Spectral gap of a quantum graph with eleven vertices and 17 wires

The wires are AC, BF, DF, GH, GJ, JK of length 1; CF, HI of length 2; AB, AD, AH, BE, CE, DI, EG, EH, IJ of length 3. The Hamiltonian is −d²/dx², with ψ continuous and outgoing slopes that add up to zero at each vertex, so λ₁ = 0. Bound the gap λ₂. How far does it rise when two vertices are merged?

Bounds are rounded outwards (lower ones down, upper ones up). Percentages and ratios come from the printed bounds.

Cutting JK disconnects the graph, so rearrangement compares it only with an interval of the same length 37 (Nicaise): λ₂ ≥ π²/1369 ≥ 0.00720.

From above, take ψ linear on each wire, with A = −6, B = −7, C = −7, D = −5, E = 0, F = −7, G = 8, H = 6, I = 7, J = 11, K = 12.

wire | ℓ | ∫ψ′² | ∫ψ | ∫ψ²
AB | 3 | 1/3 | −39/2 | 127
AC | 1 | 1 | −13/2 | 127/3
AD | 3 | 1/3 | −33/2 | 91
AH | 3 | 48 | 0 | 36
BE | 3 | 49/3 | −21/2 | 49
BF | 1 | 0 | −7 | 49
CE | 3 | 49/3 | −21/2 | 49
CF | 2 | 0 | −14 | 98
DF | 1 | 4 | −6 | 109/3
DI | 3 | 48 | 3 | 39
EG | 3 | 64/3 | 12 | 64
EH | 3 | 12 | 9 | 36
GH | 1 | 4 | 7 | 148/3
GJ | 1 | 9 | 19/2 | 91
HI | 2 | 1/2 | 13 | 254/3
IJ | 3 | 16/3 | 27 | 247
JK | 1 | 1 | 23/2 | 397/3
all | 37 | 375/2 | 3/2 | 1321

With its mean removed, λ₂ ≤ (375/2)/(1321 − (3/2)²/37) = 27750/195499 ≤ 0.1420.

On all such functions, ∫ψ′² − 0.141∫ψ² has the diagonal (1.53, 1.338, 1.551, 1.338, 0.7693, 2.312, 2.098, 1.744, 0.7907, 2.098, 0.953) and the off-diagonals −1.0235 for ℓ = 1, −0.547 for ℓ = 2 and −0.4038 for ℓ = 3. Of its pivots 1.53, 1.23, 0.807, 1.12, 0.295, −4.92, 1.98, 1.37, 0.696, 1.10, 0.0012, one is negative, so these functions' gap exceeds 0.141. The rest of a general ψ vanishes at the vertices, adds its energy without a cross term, and costs at least π²/9. By Cauchy–Schwarz, 1/λ₂ ≤ 1/0.141 + 9/π², so λ₂ ≥ 0.1249. Dividing the wires into equal elements, the same two arguments give:

length | nodes | lower | upper | width/upper | time
1 | 31 | 0.1322 | 0.1341 | 1.4% | 2 ms
1/2 | 68 | 0.13248 | 0.13294 | 0.35% | 6 ms
1/4 | 142 | 0.13254 | 0.13266 | 0.090% | 20 ms
1/8 | 290 | 0.132560 | 0.132589 | 0.022% | 80 ms

On a wire of length ℓ, a solution of energy k² is fixed by its end values, which allows an exact count. The number of levels below k² is Σ⌊kℓ/π⌋ plus the number of negative Gaussian pivots of the vertex matrix with diagonal Σ cot kℓ and off-diagonals −1/sin kℓ.

Here every kℓ is below π, so only the pivots count.

k | pivots, A to K | count
0.36409 | 4.18, 3.36, 2.21, 3.02, 0.707, −16.3, 5.44, 3.75, 1.89, 3.01, 0.00011 | 1
0.3641 | 4.18, 3.36, 2.21, 3.02, 0.707, −16.3, 5.44, 3.75, 1.89, 3.01, −9.5×10⁻⁵ | 2

The count alone gives 0.1325615 ≤ λ₂ ≤ 0.1325689, and its lower bound is 18 times the first one.

Merging is one constraint, so the new gap lies between λ₂ and λ₃. The same count gives λ₃ ≤ 0.2307, and is repeated for eight of the 55 pairs, starting where the trial ψ differs most.

merged | trial ψ at its vertices | new λ₂ ≥ | new λ₂ ≤ | change of midpoint
B with K | −7, 12 | 0.22273 | 0.22274 | +68%
A with J | −6, 11 | 0.23038 | 0.23039 | +74%
B with I | −7, 7 | 0.18809 | 0.18810 | +42%
F with H | −7, 6 | 0.19406 | 0.19407 | +46%
B with E | −7, 0 | 0.15005 | 0.15006 | +13%
D with E | −5, 0 | 0.13768 | 0.13769 | +3.9%
C with D | −7, −5 | 0.13332 | 0.13333 | +0.57%
G with I | 8, 7 | 0.13292 | 0.13293 | +0.27%

Among these, the largest rise is 74%, for A with J.